Quantum Max Cut on a graph with 8 vertices and 16 edges

On 8 qubits, hᵢⱼ = (1 − SWAPᵢⱼ)/2 projects on a singlet. Bound the top eigenvalue λ of Σ hᵢⱼ over the 16 edges 1–2, 1–4, 1–7, 2–3, 2–6, 2–7, 3–4, 3–5, 4–5, 4–8, 5–6, 5–7, 5–8, 6–7, 6–8, 7–8.

Bounds are rounded outwards (lower ones down, upper ones up). Percentages come from the printed bounds, and the share of λ that the matching achieves is rounded down.

Any state's score bounds λ from below. A maximum cut, {1,3,6,8} | {2,4,5,7}, misses 2–7, 4–5, 5–7, 6–8, and scores 12/2 as a product state. Singlets on the matching 1–7, 2–6, 3–5, 4–8 leave 1/4 on the other edges, and score 4 + 12/4 = 7.

From above, a star of d edges has Σh ≤ (d+1)/2, so the positive parts of 2⟨h⟩ − 1 form a fractional matching. Its dual, yᵢ + yⱼ ≥ 1 with y = 1/2 on every vertex, gives λ ≤ (16 + 4)/2 = 10.

Squares of Hermitian operators are nonnegative, and expand by h² = h and {hᵢⱼ, hᵢₖ} = (hᵢⱼ + hᵢₖ − hⱼₖ)/2. Images are under (1 3)(2 4)(5 7)(6 8).
  (7 − 3h₁₂ − 4(h₁₄ + h₁₇))² = 49 − 21h₁₂ − 26(h₁₄ + h₁₇) − 6(h₂₄ + h₂₇) − 8h₄₇, weight 17, 2 images
  (6 − 2(h₁₂ + h₂₇) − 3(h₂₃ + h₂₆))² = 36 − 12(h₁₂ + h₂₇) − 16.5(h₂₃ + h₂₆) − 3(h₁₃ + h₁₆ + h₃₇ + h₆₇) − 2h₁₇ − 4.5h₃₆, weight 32, 2 images
  (2 − (h₂₆ + h₅₆ + h₆₇ + h₆₈))² = 4 − 1.5(h₂₆ + h₅₆ + h₆₇ + h₆₈) − 0.5(h₂₅ + h₂₇ + h₂₈ + h₅₇ + h₅₈ + h₇₈), weight 278, 2 images
  (6 − 2(h₁₇ + h₆₇) − h₂₇ − 3(h₅₇ + h₇₈))² = 36 − 11(h₁₇ + h₆₇) − 6h₂₇ − 15(h₅₇ + h₇₈) − (h₁₂ + h₂₆) − 3(h₁₅ + h₁₈ + h₅₆ + h₆₈) − 2h₁₆ − 1.5(h₂₅ + h₂₈) − 4.5h₅₈, weight 23, 2 images
  (3 − 2(h₁₂ + h₁₇ + h₂₇))² = 9 − 6(h₁₂ + h₁₇ + h₂₇), weight 35, 2 images
The weighted sum is ≥ 0, with constant 2×17×49 + 2×32×36 + 2×278×4 + 2×23×36 + 2×35×9 = 8480. Dropping non-edges, each coefficient of −h should reach 970:
  1–2, 3–4: 17×21 + 32×12 + 23×1 + 35×6 = 974
  1–4, 2–3: 17×26 + 32×16.5 = 970
  1–7, 3–5: 17×26 + 32×2 + 23×11 + 35×6 = 969, short by 1 each
  2–6, 4–8: 32×16.5 + 278×1.5 + 23×1 = 968, short by 2 each
  2–7, 4–5: 17×6 + 32×12 + 278×0.5 + 23×6 + 35×6 = 973
  5–6, 7–8: 278×1.5 + 278×0.5 + 23×3 + 23×15 = 970
  5–7: 2×278×0.5 + 2×23×15 = 968, short by 2
  5–8, 6–7: 32×3 + 278×0.5 + 278×1.5 + 23×4.5 + 23×11 = 1008.5
  6–8: 2×278×1.5 + 2×23×3 = 972
Since h ≤ 1, λ ≤ (8480 + 8)/970 < 8.7506.

Diagonalization certifies 8.15637 ≤ λ ≤ 8.15638. Measured from the lower end, the stars are 23% off and these squares 7.3%. At level k of a hierarchy, a semidefinite program finds the best sum of squares of degree-k polynomials in Paulis or swaps:
  Pauli level 1 (16 moments): λ ≤ 10.5377, 29% off
  swap level 1 (130 moments): λ ≤ 8.2139, 0.71% off
  Pauli level 2 (130 moments): λ ≤ 8.1721, 0.19% off
  swap level 1 plus products of two edges (364 moments, 0.4 s): λ ≤ 8.15638, <0.001% off

Uncertified ⟨h⟩ at swap level 1 (in brackets, the top eigenstate), for one edge of each symmetry class: 0.41 (0.36) on 1–2, 0.73 (0.77) on 1–4, 0.68 (0.68) on 1–7, 0.68 (0.66) on 2–6, 0.30 (0.31) on 2–7, 0.72 (0.76) on 5–6, 0.36 (0.37) on 5–7, 0.21 (0.14) on 5–8, 0.41 (0.44) on 6–8. The relaxation puts 7.517 on the 21 pairs within {1,2,4…8}, where a total spin ≥ 1/2 allows (7 − 1)(7 + 3)/8 = 7.5. That constraint with its symmetry images gives 8.2114, closing 4% of the gap.

Total spin 4 scores 0. For each lower total spin S, the top eigenvalue, and its bound from swap level 1 with ⟨hS²⟩ = S(S+1)⟨h⟩ imposed:
  S = 3, irrep [7,1], dimension 8 − 1 = 7: x/2 ≈ 3.366, where x² − 10x + 22 = 0; bound 3.367
  S = 2, irrep [6,2], dimension 28 − 8 = 20: 5.760; bound 5.855
  S = 1, irrep [5,3], dimension 56 − 28 = 28: 7.451; bound 7.542
  S = 0, irrep [4,4], dimension 70 − 56 = 14: 8.156; bound 8.204
Only S = 0 has a bound reaching λ.

By the printed squares alone, the matching achieves 7/8.7506 ≥ 79.9% of λ.